A lower bound from overlapping impurity models for an 11-site piece of the square lattice in the Hubbard model

The sites, with one orbital each, lie on a square grid:

 1   2       3   4
 5   6   7   8   9
        10
        11

The 12 nearest-neighbour bonds are 1–2, 3–4, 5–6–7–8–9, 10–11, 1–5, 2–6, 3–8, 4–9 and 7–10. The Hamiltonian is H = −Σ tᵢⱼhᵢⱼ + U Σ nᵢ↑nᵢ↓, where hᵢⱼ = Σσ (c†ᵢσ cⱼσ + h.c.) hops along a bond. The hopping tᵢⱼ is 0.5 on the diagonals 1–6, 2–5, 2–7, 3–7, 3–9, 4–8, 6–10 and 8–10, and 1 on the other bonds, with U = 3.

We bound E₀, the lowest energy of this finite lattice model with 11 electrons, by writing H as small impurity models plus free electrons.

Bounds are rounded outwards (lower ones down, upper ones up). Gaps and their percentages come from the printed numbers.

The one-electron levels are −3.176, −2.500, −1.372, −0.326, 0.478, 0.500 (twice), 1.063, 1.500, 1.579 and 1.754, so 11 free electrons leave an open shell, with one in the two orbitals at 0.500. The best determinant found gives −6.688 and a Lanczos vector of spin 1/2 over 213,444 determinants gives E₀ ≤ −7.535. The difference, 0.847, serves as the correlation energy.

Let P be the spin-summed density matrix of free electrons at a temperature τ. For τ = 2, the best of seven tried for single sites, the chemical potential is 0.06 and the occupations, each rounded from its full value, are 1.67, 1.57, 1.34, 1.10, 0.90, 0.89 (×2), 0.75, 0.66, 0.64 and 0.60. In P, site i is tied to just one other orbital, its bath fᵢ ∝ Σ Pᵢⱼcⱼ over j ≠ i. Since 3n↑n↓ = 1.5(n − 1)² + 1.5(n − 1), we take from H, for each site, the two-orbital piece 1.5(nᵢ − 1)² − vΣσ(c†ᵢσfᵢσ + h.c.) + a(nᵢ − 1) + b(Σσ f†ᵢσfᵢσ − 1), with fᵢ normalized. What remains has no interaction, and the lowest energies of all the parts add up to a lower bound, although the fᵢ overlap. A piece's lowest energy is taken over all electron numbers. Below, fᵢ is row i of 100P, rounded and without its smallest entries, for the first of the equivalent sites; v, a and b are tuned; and the slack is the piece's mean in the symmetry-averaged trial state less its bound.

sites | fᵢ ∝ | v | a | b | energy ≥ | slack
1, 4 | 23c₂ + 23c₅ + 11c₆ | 0.51 | −0.22 | −0.37 | −0.5184 | 0.077
2, 3 | 23c₁ + 22c₆ + 11c₅ + 11c₇ | 0.49 | −0.21 | −0.36 | −0.4946 | 0.078
5, 9 | 23c₁ + 22c₆ + 11c₂ | 0.48 | −0.27 | −0.33 | −0.4686 | 0.085
6, 8 | 22c₂ + 22c₅ + 22c₇ + 11c₁ + 11c₁₀ | 0.59 | −0.28 | −0.46 | −0.6517 | 0.113
7 | 23c₁₀ + 22c₆ + 22c₈ + 11c₂ + 11c₃ | 0.58 | −0.29 | −0.45 | −0.6341 | 0.130
10 | 24c₁₁ + 23c₇ + 11c₆ + 11c₈ | 0.53 | −0.11 | −0.22 | −0.5498 | 0.101
11 | 24c₁₀ | 0.43 | −0.45 | −0.26 | −0.3944 | 0.052

The 11 pieces add up to at least −5.8449. H's one-body matrix less theirs has eigenvalues e = 0.058, 0.258, 0.302, 0.463, 0.467, 0.469, 0.474, 0.743, 1.095, 1.110 and 1.342, and the remainder is Σ e(n − 1) over those orbitals. With 11 electrons Σ e(n − 1) is at least −3.217, so E₀ ≥ −3.217 − 5.8449 = −9.0619. The 11 pieces' slacks add up to 0.989, which is 65% of the 1.5269 between this and the upper bound.

With P unrounded, τ sets how far the baths reach. A piece can also be a bond with its baths (orthogonalized to it and each other), any one-body terms and tuned shares of U. Each bound is found and verified in about 0.1 s for sites and 0.5 s for bonds, and gaps are shares of the correlation energy.

τ | neighbours' share of Σ Pᵢⱼ², i ≠ j | E₀ ≥ from 11 sites | gap | E₀ ≥ from 12 bonds | gap
0.1 | 84% | −9.723 | 258% | −8.629 | 129%
0.2 | 85% | −9.588 | 242% | −8.521 | 116%
0.3 | 86% | −9.395 | 220% | −8.409 | 103%
0.5 | 88% | −9.132 | 189% | −8.270 | 87%
0.7 | 89% | −9.018 | 175% | −8.227 | 82%
1 | 88% | −8.930 | 165% | −8.189 | 77%
2 | 87% | −8.911 | 162% | −8.185 | 77%

At τ = 2, the 16 connected triples with their baths (up to six orbitals, 21 s) give E₀ ≥ −7.845, a gap of 37%. Without baths, the bounds and gaps are −13.139 (662%) for sites, −11.647 (485%) for bonds, −10.029 (294%) for triples and −8.902 (161%) for connected sets of four. At best, −7.845 ≤ E₀ ≤ −7.535. At other U, the best of those temperatures give:

U | best determinant | E₀ ≤ | τ | E₀ ≥ from sites | gap | τ | E₀ ≥ from bonds | gap
0.5 | −12.0236 | −12.0597 | 2 | −12.4159 | 987% | 2 | −12.2342 | 483%
1 | −10.797 | −10.942 | 2 | −11.576 | 437% | 1 | −11.256 | 217%
2 | −8.517 | −9.040 | 2 | −10.079 | 199% | 1 | −9.557 | 99%
4 | −5.394 | −6.376 | 2 | −7.972 | 163% | 2 | −7.049 | 69%
8 | −2.918 | −3.813 | 2 | −5.556 | 195% | 2 | −4.391 | 65%